Lower bounds from spin-reflection positivity for 1-phenylbutadiene in the Pariser–Parr–Pople model

The molecule is C₁₀H₁₀, with the SMILES C=CC=Cc1ccccc1. Its 10 carbons, numbered in that order, have one π orbital each, and the 10 bonds are 1–2–…–10 and 5–10. The Hamiltonian is H = −t Σ hᵢⱼ + U Σ nᵢ↑nᵢ↓ + Σ Vᵢⱼ(nᵢ − 1)(nⱼ − 1), where hᵢⱼ = Σσ (c†ᵢσ cⱼσ + h.c.) hops along a bond. Here t = 2.4 eV and U = 11.13 eV. The geometry is idealized as flat, with bonds of 1.4 Å, regular rings, radial bonds from the rings and 120° angles in the chains; 1–2–3–4, 2–3–4–5 and 3–4–5–10 are trans. The last sum has each pair of atoms once. At r Å apart, Vᵢⱼ is the Mataga–Nishimoto form U/(1 + Ur/14.4) rounded to 0.01 eV, which at the shortest distances gives 5.35 eV at 1.40 Å, 3.87 eV at 2.425 Å and 3.52 eV at 2.80 Å.

E(M) is the lowest energy of this finite lattice model with 10 π electrons and Sᶻ = M, that is, with total spin at least M. We certify these energies and the spin gap.

Bounds are rounded outwards (lower ones down, upper ones up), unless marked ≈. Differences and percentages come from the printed numbers, and errors marked < are rounded up.

Atoms 1, 3, 5, 7 and 9 form one sublattice, against five in the other, and we start from half the difference, M = 0. Exchange particles and holes for the down spins, with a sign on one sublattice. A state becomes a 252×252 matrix W, indexed by the occupations a of five up electrons and b of five down holes. H acts as L(W) = TW + WT + D∘W, where T is the spinless hopping, ∘ multiplies entries, and D(a, b) = ½Σᵢⱼ Vᵢⱼ(aᵢ − bᵢ)(aⱼ − bⱼ) with Vᵢᵢ = 11.13 eV. Moving one electron from atom 1 to 2 costs D = 11.13 − 5.35 = 5.78 eV. The matrix V has no eigenvalue below 4.57 eV, so the cross term −a·Vb is minus a Gram matrix.

Replacing a Hermitian W by |W| can't raise that term and changes no other, so some lowest state has W₀ ⪰ 0 (Lieb). If W ≻ 0 and L(W) ⪰ eW, then E(0) tr(W₀W) = tr(W₀L(W)) ≥ e tr(W₀W). This matrix form of Barta's bound needs only 252×252 factorizations for 63,504 amplitudes. The Hückel levels are ±5.170, ±3.961, ±2.851, ±2.400 and ±1.137 eV. W = 1 has L(W) = 2T, so the lowest five give e ≈ 2×(−15.519) = −31.038 eV. The best determinant found gives −16.48274 eV and a converged Lanczos vector −18.84291 eV. Errors below are measured from the latter, as shares of the correlation energy between the two, 2.36017 eV.

The matrix exp(−βT) is a projected spin-density-wave state, and multiplying its entries by exp(−gD), a Jastrow factor, keeps it positive (β and g are in 1/eV). With tr W² = 1 and δ = 10⁻⁷ added to the diagonal, the largest e and the Rayleigh quotient bracket E(0) (a dash is below −100):

β | g = 0 | g = 0.02 | g = 0.05 | g = 0.07 | g = 0.1
0.15 | [−22.5, −13.4] | [−23.1, −12.6] | [−23.9, −11.2] | [−24.5, −10.4] | [−25.3, −9.1]
0.3 | [−62, −17.0] | [−25.2, −17.0] | [−20.7, −16.4] | [−21.3, −15.7] | [−22.2, −14.5]
0.4 | [–, −17.3] | [−56, −17.7] | [−20.2, −17.7] | [−20.2, −17.4] | [−21.1, −16.5]
0.7 | [–, −16.6] | [–, −17.6] | [−38, −18.47] | [−24.9, −18.66] | [−23.3, −18.41]
1.5 | [–, −15.9] | [–, −17.0] | [−76, −18.11] | [−60, −18.48] | [−44, −18.53]
3 | [–, −15.8] | [–, −16.9] | [–, −18.04] | [–, −18.42] | [–, −18.49]

The best lower bound here, at β = 0.4 and g = 0.05, errs by 57%, and the best upper bound, at β = 0.7 and g = 0.07, by 7.7%. Lanczos vectors grown from W = 1 needn't be positive, so δ is tuned for their lower bounds.

steps | least eigenvalue of W | δ | E(0) ≥ | error | E(0) ≤ | error
4 | −0.04 | 0.1 | −23.14 | 182% | −15.440 | 144%
8 | −0.01 | 0.1 | −21.55 | 115% | −18.622 | 9.4%
12 | −0.002 | 0.01 | −22.01 | 134% | −18.8348 | 0.34%
16 | −2×10⁻⁴ | 0.001 | −20.59 | 74% | −18.84262 | 0.012%
24 | −6×10⁻⁶ | 10⁻⁴ | −18.895 | 2.2% | −18.84291 | <0.0005%

After 72 Lanczos steps, W's eigenvalues begin 0.864, 0.294, 0.208, 0.176 and 0.119, and two of the 252 are below 10⁻⁷. With δ = 10⁻⁹ it proves −18.84292 ≤ E(0) ≤ −18.84291 eV, in 0.5 s. Other sectors go the same way.

M | size of W | free electrons | E(M) ≥ | E(M) ≤ | E(M) − E(M − 1)
0 | 252 | −31.038 | −18.8430 | −18.8429 | –
1 | 210 | −28.764 | −17.3682 | −17.3681 | [1.4747, 1.4749]
2 | 120 | −23.964 | −14.4157 | −14.4156 | [2.9524, 2.9526]
3 | 45 | −18.262 | −10.4781 | −10.4780 | [3.9375, 3.9377]
4 | 10 | −10.340 | −5.9363 | −5.9362 | [4.5417, 4.5419]
5 | 1 | 0.000 | 0.0000 | 0.0000 | [5.9362, 5.9363]

So the ground state is a singlet, and the lowest state of higher spin is 1.4747 to 1.4749 eV above it, against 2.274 eV for free electrons.